Onsager's bound for 240 fermions with twelve internal states around a charge 240

In atomic units and in the continuum, 240 fermions of unit mass, each with twelve internal states, around a fixed charge 240 have H = Σ (pᵢ²/2 − 240/rᵢ) + Σ 1/rᵢⱼ, with 28680 pairs. Bound the lowest energy E.

Final and intermediate bounds are rounded outwards (lower ones down, upper ones up), with their coefficients rounded in the safe direction. Gaps and percentages come from the printed numbers.

1. Bare shells. The repulsion is positive and can be dropped. The levels −28800/n², with 12n² places each, fill as 12, 48, 108, 72, so E ≥ −28800·(12 + 48/4 + 108/9 + 72/16) = −1166400.

2. Screened shells. Let v = δ/(e^(δr) − 1). Lowering the centrifugal 1/r² to v² + δv makes −240v solvable (Eckart), with levels −(240/n − nδ/2)²/2 for all ℓ < n. Once n²δ ≥ 480 a level counts as 0, which is higher. Their filled sum is at least
S = −6(240 − δ/2)² − 24(120 − δ)² − 54(80 − 3δ/2)² = −1036800 + 20160δ − 147δ², if δ ≥ 30, which unbinds n = 4 and leaves 72 of the 240 at zero energy.
A cloud with potential Q(1/r − v) turns p²/2 − 240/r into Q/240 of the screened operator plus 1 − Q/240 of the bare one, and each is filled separately.

3. One kernel for everything. The kernel w = 1/r − v has a positive Fourier transform (Mathieu's inequality), and w(0) = δ/2. So the w-energy of 240 unit charges and a central −Q, self-energies included, isn't negative: Σ 1/rᵢⱼ ≥ QΣ w(rᵢ) − (240 + Q²)δ/4. Here and below, the rows show the best Q from a scan of integers, and a few others.
Q = 120: E ≥ (1/2)S − (1/2)·1166400 − (240/4 + 14400/4)δ ≥ −1101600 + 6420δ − 73.5δ², at least −961500 for δ = 44.
Q = 150: E ≥ (5/8)S − (3/8)·1166400 − (240/4 + 22500/4)δ ≥ −1085400 + 6915δ − 91.88δ², at least −955400 for δ = 38.
Q = 240: E ≥ S − (240/4 + 57600/4)δ ≥ −1036800 + 5700δ − 147δ², at least −998100 for δ = 30.

4. Onsager's inequality. The kernel (1 − e^(−μr))/r < 1/r is positive definite, and completing its square about a potential u(r)/r with u(0) = 0 gives Σ 1/rᵢⱼ ≥ Σ u(rᵢ)/rᵢ − ½∫(u′² + u″²/μ²)dr − 120μ. For u = Q(1 − rv) the integral term is Q²(δ + δ³/(5μ²))(15 − π²)/36, and (15 − π²)/36 < 1/7. The best μ/δ is near (Q²/2100)^(1/3).
Q = 120, μ = 1.9δ: E ≥ (1/2)S − (1/2)·1166400 − (14400/7 + 14400/(35·1.9²) + 240·1.9/2)δ ≥ −1101600 + 7680δ − 73.5δ², at least −901000 for δ = 52.
Q = 180, μ = 2.5δ: E ≥ (3/4)S − (1/4)·1166400 − (32400/7 + 32400/(35·2.5²) + 240·2.5/2)δ ≥ −1069200 + 10040δ − 110.3δ², at least −840800 for δ = 46.
Q = 240, μ = 3δ: E ≥ S − (57600/7 + 57600/(35·3²) + 240·3/2)δ ≥ −1036800 + 11380δ − 147δ², at least −816600 for δ = 39.

5. A trial state. For this bound, take the filling 1s¹² 2p³⁶ 2s¹² 3d⁶⁰ 3s¹² 3p³⁶ 4f⁷², which needn't be the atom's own. Average over determinants and drop exchange. By Newton's theorem each pair repels by at most ⟨1/r⟩ of its later member, so each subshell sees a point charge Z* and can be hydrogenic. Within a nodeless one there is a further factor 1 − C(4n, 2n)/16ⁿ, at most 5/8 for 1s, 0.73 for 2p, 0.78 for 3d and 0.81 for 4f. Some combination of hydrogenic 2p and 3p is orthogonal to the 2p already chosen, and serves as 3p with energy at most −Z*²/18; likewise for 2s and 3s.
1s¹²: Z* = 240 − 5.5·5/8 = 236.5625, energy −12·236.5625²/2 ≤ −335770
2p³⁶: Z* = 240 − 12 − 17.5·0.73 = 215.225, energy −36·215.225²/8 ≤ −208448
2s¹²: Z* = 240 − 48 − 5.5 = 186.5, energy −12·186.5²/8 ≤ −52173
3d⁶⁰: Z* = 240 − 60 − 29.5·0.78 = 156.99, energy −60·156.99²/18 ≤ −82152
3s¹²: Z* = 240 − 120 − 5.5 = 114.5, energy −12·114.5²/18 ≤ −8740
3p³⁶: Z* = 240 − 132 − 17.5 = 90.5, energy −36·90.5²/18 ≤ −16380
4f⁷²: Z* = 240 − 168 − 35.5·0.81 = 43.245, energy −72·43.245²/32 ≤ −4207
The sum is −707870, and rounding up, E ≤ −707800.

Result: −816600 ≤ E ≤ −707800. Relative to the trial state's total binding, 707800, the gaps are 64.8% (no repulsion), 35.0% (Onsager, one kernel) and 15.4% (Onsager). Screening with Q = 240 closes 76.3% of the first gap.

Uncertified slack: at Q = 240 and δ = 39 the true one-particle levels are 1s¹² −24310, 2s¹² −3281, 2p³⁶ −3159, 3s¹² −231, 3p³⁶ −144, with 132 left near zero. They sum to about −452772, against S ≈ −474147, so step 2 loses 21375. A numerical mean field with exchange gives −744778, which is 36978 below the trial bound. That leaves 50447 of the gap 108800 to Onsager's step and that estimate's own error.

Second case. 240 fermions of unit mass, each with twelve internal states, around a fixed charge 270 have H = Σ (pᵢ²/2 − 270/rᵢ) + Σ 1/rᵢⱼ, with 28680 pairs.

1. Bare shells. The levels −36450/n², with 12n² places each, fill as 12, 48, 108, 72, so E ≥ −36450·(12 + 48/4 + 108/9 + 72/16) ≥ −1476300.

2. Screened shells. Their filled sum is at least
S = −6(270 − δ/2)² − 24(135 − δ)² − 54(90 − 3δ/2)² = −1312200 + 22680δ − 147δ², if δ ≥ 135/4, which unbinds n = 4 and leaves 72 of the 240 at zero energy.

3. Onsager's inequality. The kernel (1 − e^(−μr))/r < 1/r is positive definite, and completing its square about a potential u(r)/r with u(0) = 0 gives Σ 1/rᵢⱼ ≥ Σ u(rᵢ)/rᵢ − ½∫(u′² + u″²/μ²)dr − 120μ. The best μ/δ is near (Q²/2100)^(1/3).
Q = 120, μ = 1.9δ: E ≥ (4/9)S − (5/9)·1476300 − (14400/7 + 14400/(35·1.9²) + 240·1.9/2)δ ≥ −1403400 + 7680δ − 65.34δ², at least −1177800 for δ = 59.
Q = 180, μ = 2.5δ: E ≥ (2/3)S − (1/3)·1476300 − (32400/7 + 32400/(35·2.5²) + 240·2.5/2)δ ≥ −1366900 + 10040δ − 98δ², at least −1109800 for δ = 51.
Q = 240, μ = 3δ: E ≥ (8/9)S − (1/9)·1476300 − (57600/7 + 57600/(35·3²) + 240·3/2)δ ≥ −1330500 + 11380δ − 130.7δ², at least −1082900 for δ = 44.
Q = 260, μ = 3.2δ: E ≥ (26/27)S − (1/27)·1476300 − (67600/7 + 67600/(35·3.2²) + 240·3.2/2)δ ≥ −1318300 + 11610δ − 141.6δ², at least −1080400 for δ = 41.

4. A trial state.
1s¹²: Z* = 270 − 5.5·5/8 = 266.5625, energy −12·266.5625²/2 ≤ −426333
2p³⁶: Z* = 270 − 12 − 17.5·0.73 = 245.225, energy −36·245.225²/8 ≤ −270608
2s¹²: Z* = 270 − 48 − 5.5 = 216.5, energy −12·216.5²/8 ≤ −70308
3d⁶⁰: Z* = 270 − 60 − 29.5·0.78 = 186.99, energy −60·186.99²/18 ≤ −116550
3s¹²: Z* = 270 − 120 − 5.5 = 144.5, energy −12·144.5²/18 ≤ −13920
3p³⁶: Z* = 270 − 132 − 17.5 = 120.5, energy −36·120.5²/18 ≤ −29040
4f⁷²: Z* = 270 − 168 − 35.5·0.81 = 73.245, energy −72·73.245²/32 ≤ −12070
The sum is −938829, and rounding up, E ≤ −938800.

Result: −1080400 ≤ E ≤ −938800. Relative to the trial state's total binding, 938800, the gaps are 57.3% (no repulsion) and 15.1% (Onsager). Screening with Q = 260 closes 73.7% of the first gap.

Uncertified slack: at Q = 260 and δ = 41 the true one-particle levels are 1s¹² −31322, 2s¹² −4591, 2p³⁶ −4461, 3s¹² −532, 3p³⁶ −432, 3d⁶⁰ −211, 4s¹² −23, 4p³⁶ −12, 5s¹² −8.0, 4d¹² −5.6. They sum to about −627019, against (26/27)S − (1/27)·1476300 ≈ −660793, so step 2 loses 33774. A numerical mean field with exchange gives −987389, which is 48589 below the trial bound. That leaves 59237 of the gap 141600 to Onsager's step and that estimate's own error.